Size consistency of a 2-RDM bound: one C–N π bond and one C–N σ bond of guanidine, far from a copy

A. Guanidine (CH₅N₃, SMILES NC(N)=N, with its heavy atoms numbered from the left). Bond lengths in Å: C–N3 1.38; C–N4 1.27. We keep 4 electrons in 4 localized RHF/6-31G orbitals, and freeze the other 28. Filled in the mean field: 1 = σ(C–N3), 2 = π(C–N4). Empty: 3 = π*(C–N4), 4 = σ*(C–N3).

B is a copy of A, with orbitals 5, 6, 7 and 8.

H = Σ h_pq E_pq + ½ Σ (pq|rs)(E_pq E_rs − δ_qr E_ps), where E_pq = a_p†a_q + b_p†b_q, and a and b annihilate up and down electrons. Our bounds are for this finite model, defined by these rounded integrals, with h_pq = h_qp, (pq|rs) = (qp|rs) = (rs|pq) and all others zero. All energies are in millihartree.
h11 = −2394, h22 = −1633, h33 = −1369, h44 = −1241, h55 = −2394, h66 = −1633, h77 = −1369, h88 = −1241, h12 = 13, h13 = 4, h14 = −80, h23 = −114, h34 = −5, h56 = 13, h57 = 4, h58 = −80, h67 = −114, h78 = −5
(11|11) = 776, (11|22) = 344, (11|33) = 444, (11|44) = 698, (22|22) = 525, (22|33) = 469, (22|44) = 365, (33|33) = 508, (33|44) = 466, (44|44) = 684, (55|55) = 776, (55|66) = 344, (55|77) = 444, (55|88) = 698, (66|66) = 525, (66|77) = 469, (66|88) = 365, (77|77) = 508, (77|88) = 466, (88|88) = 684
(12|12) = 9, (13|13) = 20, (14|14) = 169, (23|23) = 130, (24|24) = 11, (34|34) = 30, (56|56) = 9, (57|57) = 20, (58|58) = 169, (67|67) = 130, (68|68) = 11, (78|78) = 30
(11|12) = −2, (11|13) = −3, (11|14) = −37, (11|23) = 96, (11|24) = 1, (11|34) = −4, (22|12) = −1, (22|13) = −1, (22|14) = 63, (22|23) = −65, (22|24) = −1, (22|34) = −2, (33|12) = −1, (33|13) = −1, (33|14) = 78, (33|23) = 28, (33|24) = −1, (33|34) = −3, (44|12) = −2, (44|13) = −2, (44|14) = −13, (44|23) = 95, (44|24) = 1, (44|34) = −4, (55|56) = −2, (55|57) = −3, (55|58) = −37, (55|67) = 96, (55|68) = 1, (55|78) = −4, (66|56) = −1, (66|57) = −1, (66|58) = 63, (66|67) = −65, (66|68) = −1, (66|78) = −2, (77|56) = −1, (77|57) = −1, (77|58) = 78, (77|67) = 28, (77|68) = −1, (77|78) = −3, (88|56) = −2, (88|57) = −2, (88|58) = −13, (88|67) = 95, (88|68) = 1, (88|78) = −4
(12|13) = 13, (12|14) = 1, (12|24) = 9, (12|34) = 15, (13|14) = −1, (13|23) = −1, (13|24) = 13, (13|34) = 20, (14|23) = 31, (23|34) = −1, (24|34) = 16, (56|57) = 13, (56|58) = 1, (56|68) = 9, (56|78) = 15, (57|58) = −1, (57|67) = −1, (57|68) = 13, (57|78) = 20, (58|67) = 31, (67|78) = −1, (68|78) = 16

A and B are so far apart that they don't interact, but we treat them as one system, with one electron removed, so N = 7. Does the error of a lower bound add over the two, and how cheaply can we bound the energy E of the lowest doublet to within 0.5, using no density matrix that covers a whole molecule? The variational 2-RDM (two-electron reduced density matrix) lower bound, or bootstrap, is a semidefinite program. Its unknowns are the one- and two-body moments (expectation values), and it minimizes ⟨H⟩ under conditions that the true state meets. The moments that it finds, the minimizer, need not be those of any state. They can be taken real, and averaged over spin rotations, the changes of orbitals' signs that leave H unchanged and a common phase of A's orbitals. For an open shell, averaging over rotations makes the program smaller but the bound weaker. We start with the sum rules ⟨N⟩ = 7, ⟨E_pq N⟩ = 7⟨E_pq⟩ and ⟨S²⟩ = ¾, and with ⟨O†O⟩ ≥ 0 for every O that removes two electrons (the P condition), adds two (Q) or moves one (G). At each step we try further conditions, going on to larger ones, up to a limit, if none gains much. We shortlist them by their results, and from that list keep the cheapest that meets the target, or else the cheapest that gains at least half as much as the best.

For orbital 1, say, α1 = a1†a1, β1 = b1†b1, α1′ = 1 − α1, n1 = E11, m1 = 2 − n1, q1 = n1 − 1, S1 is its spin, and z1, s1 and d1 project on zero, single and double occupation. A configuration lists the number of electrons in each orbital. The upper bound comes from a trial state, here an equal mixture of the two degenerate lowest doublet eigenvectors, at −10423.25. Its main configurations, with their weights rounded down, are 22002100 47.0%, 21002200 47.0%, 20202100 1.0%, 21002020 1.0%, 20102200 1.0%, 22002010 1.0%. Numbers are computed in floating point unless they are called proved. Proved bounds are rounded outwards. Unproved energies and gains can be off by 1 in their last digit, as we round them so that they add up. Working uses the printed numbers, an expectation value given without working uses the unrounded moments, and a 0 may be a small number rounded.

The best way to share the electrons is A with 3 electrons and spin ½, at −4994.96, and B with 4 electrons and spin 0, at −5428.29, or the reverse. On each alone, P, Q and G leave gaps of 0.32 and 1.15, which add up to 1.47. H has no terms that link A and B, so equally good minimizers can differ in the moments that do, and a difference or violation there may cost no energy.

Step 1. P, Q and G give −10457.06, which leaves a gap of 33.81. We show a few of the moments, rounded, in units of 10⁻³. We mostly pick ones that differ a lot from the trial state's, or that a test below depends on.
moment | meaning | trial state | minimizer
n3 | electrons in π*(C–N4) of A | 33 | 60
n7 | electrons in π*(C–N4) of B | 33 | 60
m1n3 | holes in σ(C–N3) of A times electrons in π*(C–N4) of A | 2 | 37
q2n3 | excess electrons in π(C–N4) of A times electrons in π*(C–N4) of A | −32 | −58
q2n4 | excess electrons in π(C–N4) of A times electrons in σ*(C–N3) of A | 5 | −16
E32² | a pair from π(C–N4) of A to π*(C–N4) of A | −144 | −213
E76² | a pair from π(C–N4) of B to π*(C–N4) of B | −144 | −213
Against the trial state, the minimizer changes the terms of H that move no electrons by +4.4. Among the others, it saves most on moving a pair from π(C–N4) of A to π*(C–N4) of A (−9.0), then a pair from π(C–N4) of B to π*(C–N4) of B (−9.0), then a pair from σ(C–N3) of A to σ*(C–N3) of A (−6.6).

From the trial state to the minimizer, A's mean number of electrons goes 3.5000 → 3.5000, its variance 0.2500 → 0.1285 and its squared spin 0.3750 → 0.3743. A's energy changes by −16.906, and B's by −16.906.

At each step we separately build a bound on each molecule's own energy, and may reserve a numbered test for one of them, even if other kinds of test promise more. To find the other numbered tests, we scan thousands of simple inequalities at the minimizer, and pick a few that it breaks, favouring short ones with a large estimated gain.

(1) An odd number of electrons in σ(C–N3) of A, π*(C–N4) of A and σ*(C–N3) of A leaves a net spin. With Y = m1 − 2 q2 − n3 − n4 + 1 and T = S1 + S3 − S4, Y + 2Tz is odd, so its square is at least 1, and averaging over rotations gives 3Y² + 4T² ≥ 3.
⟨Y²⟩ = ⟨5 + 3 m1 − 4 q2 − n3 − n4 + 2 z1 − 4 s2 + 2 d3 + 2 d4 − 4 m1q2 − 2 m1n3 − 2 m1n4 + 4 q2n3 + 4 q2n4 + 2 n3n4⟩ = 5000 + 3(32) − 4(452) − 60 − 21 + 2(14) − 4(504) + 2(26) + 2(10) − 4(25) − 2(37) − 2(40) + 4(−58) + 4(−16) + 2(10) = 761
⟨T²⟩ = ⟨¾ s1 + ¾ s3 + ¾ s4 + 2 S1·S3 − 2 S1·S4 − 2 S3·S4⟩ = ¾(5) + ¾(7) + ¾(1) + 2(−1) − 2(−1) − 2(0) = 9.75
⟨3Y² + 4T² − 3⟩ = 3(761) + 4(9.75) − 3000 = −678, which is impossible. The trial state gives 168. Mixing in 678/846 ≈ 80% of the trial state would repair it, so alone it can close at most that much of the gap.

(2) X = q2 + n3 + n4 − m1, the electrons in molecule A less 3, takes integer values, so X² ≥ X.
⟨X⟩ = ⟨q2 + n3 + n4 − m1⟩ = 452 + 60 + 21 − 32 = 501
⟨X²⟩ = ⟨1 + m1 + n3 + n4 + 2 z1 − s2 + 2 d3 + 2 d4 − 2 m1q2 − 2 m1n3 − 2 m1n4 + 2 q2n3 + 2 q2n4 + 2 n3n4⟩ = 1000 + 32 + 60 + 21 + 2(14) − 504 + 2(26) + 2(10) − 2(25) − 2(37) − 2(40) + 2(−58) + 2(−16) + 2(10) = 377
⟨½X(X − 1)⟩ = ½(377) − ½(501) = −62, which is impossible. The trial state gives 0.

(3) Let F be the part of H on molecule A.
Diagonalizing it for each number of electrons and spin that can occur there, and rounding down to eighths, shows that F is at least: (0, 0) 0, (1, ½) −2399.875, (2, 0) −4045.125, (2, 1) −3695.375, (3, ½) −4995, (3, 3/2) −4299.375, (4, 0) −5428.375, (4, 1) −5142.625, (4, 2) −4220, (5, ½) −5109.625, (5, 3/2) −4352.5, (6, 0) −4311.75, (6, 1) −3977, (7, ½) −2680.25, (8, 0) −375.
With X = n1 + n2 + n3 + n4 − 3, it follows that F ≥ L = −4995.375 − 433 X. This is a subsystem constraint.
As plain numbers, the minimizer has ⟨F⟩ = −5228.53 and ⟨X⟩ = 0.5, so ⟨F − L⟩ = −5228.53 + 4995.375 + 433(0.5) = −16.655, which is impossible. The trial state gives 0.25.

Erdahl's T1 condition is ⟨O†O + OO†⟩ ≥ 0 for any sum O of products of three annihilators. The three-body terms cancel. T2 is like T1, but for products of a creator followed by two annihilators. Braces limit O to some orbitals. Three sets in braces give the orbitals for each of O's three factors. Doublet or quartet limits O to that spin. We can ask that a few orbitals have a positive reduced density matrix, with only the electron numbers and spins that the other orbitals can complete. Its higher moments are new unknowns, shared with any other condition on those orbitals. Three-positivity is ⟨O†O⟩ ≥ 0 for every O with terms of degree one and three, with the three-body moments as new unknowns. A triangle inequality says that the probabilities of an occupation pattern on three spin orbitals and of its opposite have a nonnegative sum.
A condition's cost is its number of Lagrange multipliers: one for an equation or inequality, and r(r + 1)/2 for each spin block with r rows, which makes 6304 for P, Q and G. Its least eigenvalue is that of its matrix at the current minimizer, in the moments' units, with a row for each distinct product of operators. Its gain is the rise in the bound when we add it and solve again. A density matrix has a row for each allowed state. Higher moments are chosen to make the least eigenvalue as large as possible, even where kept conditions share them.
We usually include T1 or T2 on one whole molecule, drawn at random. To search for good orbitals for another condition, we estimate the gains of many choices, solve with up to three of the most promising, and list the best. Other candidates may just take the orbitals of a numbered test. In all we solve with 13 conditions, and list 10.
condition | cost | least eigenvalue | gain
(1) alone | 1 | – | 6.18
(2) alone | 1 | – | 27.82
(3) alone | 1 | – | 16.64
T1 on {1,2,3,4} | 220 | −12 | 17.09
T2 on {2,3,6}†{1,5}{4,8} | 378 | −9.6 | 4.56
density matrices of {1,4,6}, {1,6,7}, {2,3,5} and {2,5,8} | 420 | −1.4 | 15.61
quartet T1 on {1,2,3,4,5,6,8} | 630 | −8.9 | 6.60
density matrix of {2,3,5,8} | 944 | −0.36 | 9.50
three-positivity on {2,5,8} | 1094 | −4.6 | 1.99
all triangle inequalities | 1120 | −9.1 | 15.52
We keep (2) alone, and the gap falls to 5.99.

Step 2. The unit is now 10⁻⁴.
moment | meaning | trial state | minimizer
s6 | π(C–N4) of B singly occupied | 4901 | 4985
z1 | σ(C–N3) of A empty | 54 | 71
m1q2 | holes in σ(C–N3) of A times excess electrons in π(C–N4) of A | 49 | −94
S2·S6 | spin correlation of π(C–N4) of A and π(C–N4) of B | 0 | 55
E31E42 | electrons from σ(C–N3) of A to π*(C–N4) of A and from π(C–N4) of A to σ*(C–N3) of A | −43 | −431

A's mean number of electrons goes 3.5000 → 3.5000, its variance 0.2500 → 0.2500 and its squared spin 0.3750 → 0.3779. A's energy changes by −2.994, and B's by −2.994.

(4) X = q6 + n7, the electrons in π(C–N4) of B and π*(C–N4) of B less 1, takes integer values, so X² ≥ X.
⟨X⟩ = ⟨q6 + n7⟩ = 4652 + 357 = 5009
⟨X²⟩ = ⟨1 + n7 − s6 + 2 d7 + 2 q6n7⟩ = 10000 + 357 − 4985 + 2(131) + 2(−348) = 4938
⟨½X(X − 1)⟩ = ½(4938) − ½(5009) = −35.5, which is impossible. The trial state gives 2.2.

(5) The spin of σ(C–N3) of A can't pair fully with π(C–N4) of A and σ*(C–N3) of A at once. They have spin j ≤ 1, and its product with a spin ½ is at least −(j + 1)/2. So S1·(S2 + S4) ≥ −s1.
⟨s1 + S1·S2 + S1·S4⟩ = 21 + (−32) + (−17) = −28, which is impossible. The trial state gives 6.8. So alone it can close at most 28/34.8 ≈ 80% of the gap.

(6) Let F be the part of H on molecule A.
Diagonalizing it for each number of electrons and spin that can occur there shows that F is at least: (0, 0) 0, (1, ½) −2399.875, (2, 0) −4045.125, (2, 1) −3695.375, (3, ½) −4995, (3, 3/2) −4299.375, (4, 0) −5428.375, (4, 1) −5142.625, (4, 2) −4220, (5, ½) −5109.625, (5, 3/2) −4352.5, (6, 0) −4311.75, (6, 1) −3977, (7, ½) −2680.25, (8, 0) −375.
With X = n1 + n2 + n3 + n4 − 3 and T = S1 + S2 + S3 + S4, it follows that F ≥ L = −5102.875 − 595 X + 269 X² + 143 T².
As plain numbers, the minimizer has ⟨F⟩ = −5214.62, ⟨X⟩ = 0.5, ⟨X²⟩ = 0.5 and ⟨T²⟩ = 0.3779, so ⟨F − L⟩ = −5214.62 + 5102.875 + 595(0.5) − 269(0.5) − 143(0.3779) ≈ −2.78, which is impossible. The trial state gives 0.62. So alone it can close at most 2.78/3.4 ≈ 82% of the gap.

T2′ extends T2 by letting each of its two squares add its own single annihilators, on any of the same orbitals, to O.
We solve with 14 conditions, and list 10.
condition | cost | least eigenvalue | gain
(6) alone | 1 | – | 0.19
(4) alone | 1 | – | 0.15
(5) alone | 1 | – | 0.10
(5) for every choice of orbitals | 168 | – | 0.21
T1 on {5,6,7,8} | 220 | −48 | 2.08
density matrices of {1,2,3}, {1,2,4}, {5,6,7} and {5,6,8} | 420 | −6.5 | 3.43
T2′ on {5,6,7,8}†{6,7}{6,7,8} | 898 | −77 | 1.29
density matrix of {1,2,3,6} | 944 | −1.6 | 1.59
three-positivity on {1,2,3} | 1094 | −53 | 1.56
T2 on {1,2,3,4}†{2,3}{1,2,3,4} | 1386 | −76 | 1.85
We keep T1 on {5,6,7,8}, and the gap falls to 3.91.

Step 3.
moment | meaning | trial state | minimizer
q2 | excess electrons in π(C–N4) of A | 4670 | 4981
q6 | excess electrons in π(C–N4) of B | 4670 | 4351
q2n3 | excess electrons in π(C–N4) of A times electrons in π*(C–N4) of A | −320 | −357
S2·S6 | spin correlation of π(C–N4) of A and π(C–N4) of B | 0 | 74
E32² | a pair from π(C–N4) of A to π*(C–N4) of A | −1442 | −1640

A's mean number of electrons goes 3.5000 → 3.5337, its variance 0.2500 → 0.2489 and its squared spin 0.3750 → 0.3520. A's energy changes by −17.624, and B's by +13.717.

(7) This tests the amplitude for moving an electron from π(C–N4) of A to π*(C–N4) of A with the T1 operators u = a2b2a3, v = a1b1a3 and w = a2a3b3, writing (u,v) for ⟨u†v + vu†⟩.
(u,u) = ⟨α2β2α3 + α2′β2′α3′⟩ = ⟨½ − ½ q2 − ½ s2 + ½ q2n3⟩ = 5000 − ½(4981) − ½(4653) + ½(−357) = 4.5
(v,v) = ⟨α1β1α3 + α1′β1′α3′⟩ = ⟨½ n3 + z1 − ½ m1n3⟩ = ½(366) + 71 − ½(177) = 165.5
(w,w) = ⟨α2α3β3 + α2′α3′β3′⟩ = ⟨½ − ½ q2 − ½ n3 + d3 + ½ q2n3⟩ = 5000 − ½(4981) − ½(366) + 138 + ½(−357) = 2286
(u,v) = ⟨a2†b2†b1a1⟩ = ⟨½ E21²⟩ = ½(11) = 5.5
(u,w) = ⟨b3†b2 − b3†b2α2 − b3†b2α3⟩ = ⟨−½ E32n3 + ½ E32m2⟩ = −½(−35) + ½(−687) = −326
(v,w) = ⟨−a2†b3†b1a1⟩ = ⟨−½ E21E31⟩ = −½(−203) = 101.5
For O = 6u − v + w, (O,O) = 36(4.5) + 165.5 + 2286 − 12(5.5) + 12(−326) − 2(101.5) = −1567.5, which is impossible. The trial state gives 245.

We solve with 11 conditions, and list 8.
condition | cost | least eigenvalue | gain
(7) alone | 1 | – | 0.41
T1 on {3}{1,2}{1,2,3} | 22 | −43 | 0.42
T2′ on {1,4}†{2,3}{2,3} | 139 | −70 | 0.88
T2 on {1,2,3}†{1}{1,2,3,4} | 276 | −37 | 1.14
density matrices of {1,2,3}, {1,2,4}, {5,6,7} and {5,6,8} | 420 | −6.5 | 2.13
quartet T1 on {1,2,3,4,5,6,7} | 630 | −12 | 0.11
density matrix of {1,2,3,5} | 944 | −1.6 | 1.60
T2 on {5,6,7,8} | 2380 | −11 | 0.63
We keep T2 on {1,2,3}†{1}{1,2,3,4}, and the gap falls to 2.77.

Step 4.
moment | meaning | trial state | minimizer
s2 | π(C–N4) of A singly occupied | 4901 | 5479
s6 | π(C–N4) of B singly occupied | 4901 | 4386
m5n7 | holes in σ(C–N3) of B times electrons in π*(C–N4) of B | 17 | 50
q6n8 | excess electrons in π(C–N4) of B times electrons in σ*(C–N3) of B | 46 | −27
E76² | a pair from π(C–N4) of B to π*(C–N4) of B | −1442 | −1614
Against the trial state, the minimizer changes the terms of H that move no electrons by +2.42. Among the others, it saves most on moving a pair from π(C–N4) of B to π*(C–N4) of B (−2.23), then two electrons from σ(C–N3) of A and π(C–N4) of A to π*(C–N4) of A and σ*(C–N3) of A (−1.15), then two electrons from σ(C–N3) of B and π(C–N4) of B to π*(C–N4) of B and σ*(C–N3) of B (−0.98).

A's mean number of electrons goes 3.5000 → 3.4485, its variance 0.2500 → 0.2473 and its squared spin 0.3750 → 0.4195. A's energy changes by +20.47, and B's by −23.24.

(8) An odd number of electrons in molecule B leaves a net spin. With Y = m5 − q6 − n7 − n8 and T = S5 + S6 + S7 + S8, Y + 2Tz is odd, so 3Y² + 4T² ≥ 3.
⟨Y²⟩ = ⟨1 + m5 + n7 + n8 + 2 z5 − s6 + 2 d7 + 2 d8 − 2 m5q6 − 2 m5n7 − 2 m5n8 + 2 q6n7 + 2 q6n8 + 2 n7n8⟩ = 10000 + 151 + 344 + 138 + 2(60) − 4386 + 2(122) + 2(55) − 2(−26) − 2(50) − 2(252) + 2(−336) + 2(−27) + 2(36) = 5515
⟨T²⟩ = ⟨¾ s5 + ¾ s6 + ¾ s7 + ¾ s8 + 2 S5·S6 + 2 S5·S7 + 2 S5·S8 + 2 S6·S7 + 2 S6·S8 + 2 S7·S8⟩ = ¾(31) + ¾(4386) + ¾(99) + ¾(29) + 2(−12) + 2(1) + 2(−18) + 2(−6) + 2(5) + 2(−6) ≈ 3337
⟨3Y² + 4T² − 3⟩ = 3(5515) + 4(3337) − 30000 = −107, which is impossible. The trial state gives 0.

(9) This tests the amplitude for moving an electron from π(C–N4) of A to π*(C–N4) of A with the T1 operators u = a2b2a3 and v = a2a3b3.
(u,u) = ⟨α2β2α3 + α2′β2′α3′⟩ = ⟨½ − ½ q2 − ½ s2 + ½ q2n3⟩ = 5000 − ½(4168) − ½(5479) + ½(−292) = 30.5
(v,v) = ⟨α2α3β3 + α2′α3′β3′⟩ = ⟨½ − ½ q2 − ½ n3 + d3 + ½ q2n3⟩ = 5000 − ½(4168) − ½(337) + 112 + ½(−292) = 2713.5
(u,v) = ⟨b3†b2 − b3†b2α2 − b3†b2α3⟩ = ⟨−½ E32n3 + ½ E32m2⟩ = −½(−31) + ½(−781) = −375
For O = 7u + v, (O,O) = 49(30.5) + 2713.5 + 14(−375) = −1042, which is impossible. The trial state gives 78.

We solve with 13 conditions, and list 10.
condition | cost | least eigenvalue | gain
(9) alone | 1 | – | 0.15
(8) alone | 1 | – | 0.05
T1 on {2,3} | 3 | −21 | 0.15
T2 on {2,3,4}†{4}{1,2} | 99 | −9.9 | 0.31
T1 on {1,2,3,4} | 220 | −31 | 1.04
density matrices of {1,2,3}, {1,2,4}, {2,3,4} and {2,3,6} | 420 | −2.9 | 1.10
T2′ on {1,2,3,4}†{2}{2,3,4} | 442 | −23 | 0.28
quartet T1 on {1,2,3,4,5,6,8} | 630 | −8.2 | 0.02
three-positivity on {2,3,4} | 1094 | −18 | 0.69
all triangle inequalities | 1120 | −8.1 | 0.00
We keep T1 on {1,2,3,4}, and the gap falls to 1.73.

Step 5.
moment | meaning | trial state | minimizer
q2 | excess electrons in π(C–N4) of A | 4670 | 4036
s6 | π(C–N4) of B singly occupied | 4901 | 4238
m1n3 | holes in σ(C–N3) of A times electrons in π*(C–N4) of A | 17 | 42
q2n4 | excess electrons in π(C–N4) of A times electrons in σ*(C–N3) of A | 46 | −29
E76² | a pair from π(C–N4) of B to π*(C–N4) of B | −1442 | −1657

A's mean number of electrons goes 3.5000 → 3.4334, its variance 0.2500 → 0.2456 and its squared spin 0.3750 → 0.4231. A's energy changes by +28.04, and B's by −29.77.

(10) An odd number of electrons in molecule A leaves a net spin. With Y = m1 − q2 − n3 − n4 and T = S1 + S2 + S3 + S4, Y + 2Tz is odd, so 3Y² + 4T² ≥ 3.
⟨Y²⟩ = ⟨1 + m1 + n3 + n4 + 2 z1 − s2 + 2 d3 + 2 d4 − 2 m1q2 − 2 m1n3 − 2 m1n4 + 2 q2n3 + 2 q2n4 + 2 n3n4⟩ = 10000 + 158 + 314 + 142 + 2(58) − 5537 + 2(96) + 2(54) − 2(−23) − 2(42) − 2(253) + 2(−307) + 2(−29) + 2(28) = 4333
⟨T²⟩ = ⟨¾ s1 + ¾ s2 + ¾ s3 + ¾ s4 + 2 S1·S2 + 2 S1·S3 + 2 S1·S4 + 2 S2·S3 + 2 S2·S4 + 2 S3·S4⟩ = ¾(41) + ¾(5537) + ¾(123) + ¾(34) + 2(−7) + 2(2) + 2(−23) + 2(−5) + 2(4) + 2(−5) ≈ 4233
⟨3Y² + 4T² − 3⟩ = 3(4333) + 4(4233) − 30000 = −69, which is impossible. The trial state gives 0.

We solve with 10 conditions, and list 7.
condition | cost | least eigenvalue | gain
(10) alone | 1 | – | 0.01
density matrices of {1,2,3}, {2,3,4}, {5,6,7} and {6,7,8} | 420 | −0.98 | 0.89
density matrices of {1,2,3}, {1,2,4}, {2,3,4} and {2,3,6} | 420 | −1.8 | 0.46
quartet T1 on {1,2,4,5,6,7,8} | 630 | −6.5 | 0.00
T2′ on {6,7,8}†{5,6,7}{5,6,7} | 675 | −7.7 | 0.58
three-positivity on {6,7,8} | 1094 | −4.9 | 0.41
T2 on {5,6,7,8}†{5,7}{6,7,8} | 1200 | −6.8 | 0.40
We keep the density matrices of {1,2,3}, {2,3,4}, {5,6,7} and {6,7,8}, and the gap falls to 0.84.

Step 6.
moment | meaning | trial state | minimizer
q6 | excess electrons in π(C–N4) of B | 4670 | 4909
s6 | π(C–N4) of B singly occupied | 4901 | 4662
S2·S6 | spin correlation of π(C–N4) of A and π(C–N4) of B | 0 | 82
E32 | an electron from π(C–N4) of A to π*(C–N4) of A | −507 | −544
E76² | a pair from π(C–N4) of B to π*(C–N4) of B | −1442 | −1515

A's mean number of electrons goes 3.5000 → 3.4758, its variance 0.2500 → 0.2494 and its squared spin 0.3750 → 0.3927. A's energy changes by +10.10, and B's by −10.94.

We solve with 16 conditions, and list 11.
condition | cost | least eigenvalue | gain
density matrix of {1,3,4} | 105 | −0.06 | 0.07
T2 on {6,7,8}†{5,8}{6,8} | 276 | −1.9 | 0.10
T2′ on {5,8}†{5,8}{6,7} | 336 | −0.88 | 0.02
density matrices of {1,2,4}, {1,3,4}, {5,6,8} and {5,7,8} | 420 | −0.17 | 0.20
quartet T1 on {1,2,4,5,6,7,8} | 630 | −7.5 | 0.00
T2′ on {6,7,8}†{5,6,7}{5,6,7} | 675 | −2.4 | 0.19
all triangle inequalities | 1120 | −7.4 | 0.00
T2 on {5,6,7,8}†{5,8}{5,6,7,8} | 1386 | −2.2 | 0.13
T1 on {2,3,5,6,7,8} | 2695 | −28 | 0.00
T2′ on {5,6,7,8} | 2928 | −4.4 | 0.33
T1 on {1,2,3}{5,6,7}{2,3,4,6,8} | 3411 | −28 | 0.00
We keep the density matrices of {1,2,4}, {1,3,4}, {5,6,8} and {5,7,8}, and the gap falls to 0.64.

We stop here, at our limit of six steps.

In place of our additions, the density matrices of {1,2,3,4} and {5,6,7,8} would treat each molecule exactly, cost 1888 and leave 0.00. Since H conserves A's number of electrons, we could also fix it with further sum rules, and take the least of the bounds for all possible numbers. For those nearest the trial state's, P, Q and G alone then give −9155.69 for 2, −10424.74 for 3, −10424.74 for 4 and −9155.69 for 5.

Our six additions cost 1557, and fall short of the target. Leaving out each addition in turn would lose 0.10, 0.41, 0.01, 0.27, 0.79 and 0.20. For comparison, P, Q and G would leave 6.79 with all of T1 at a cost of 15792, or 23.57 with all of T2′ at a cost of 164856.

For the member of the multiplet with Sz = S, which S₊ annihilates, instead of the average over rotations, P, Q and G alone would cost 18200 and leave an energy gap of 22.01.

For the conditions that we kept, the Lagrange multipliers write H as a constant plus terms with nonnegative expectation values (a sum-of-squares certificate, too long to print). Rounding them and the trial state, checking in exact arithmetic and rounding the result outwards proves −10423.90 ≤ E ≤ −10423.25.
Evaluating the certificate in the trial state shows where the remaining gap is, rounded so as to add up: 0.13 in P, 0.14 in G, 0.06 in T1 on {5,6,7,8}, 0.02 in T2 on {1,2,3}†{1}{1,2,3,4}, 0.05 in T1 on {1,2,3,4}, 0.12 in the density matrices of {1,2,3}, {2,3,4}, {5,6,7} and {6,7,8} and 0.12 in the density matrices of {1,2,4}, {1,3,4}, {5,6,8} and {5,7,8}. The other conditions have under 0.01 each.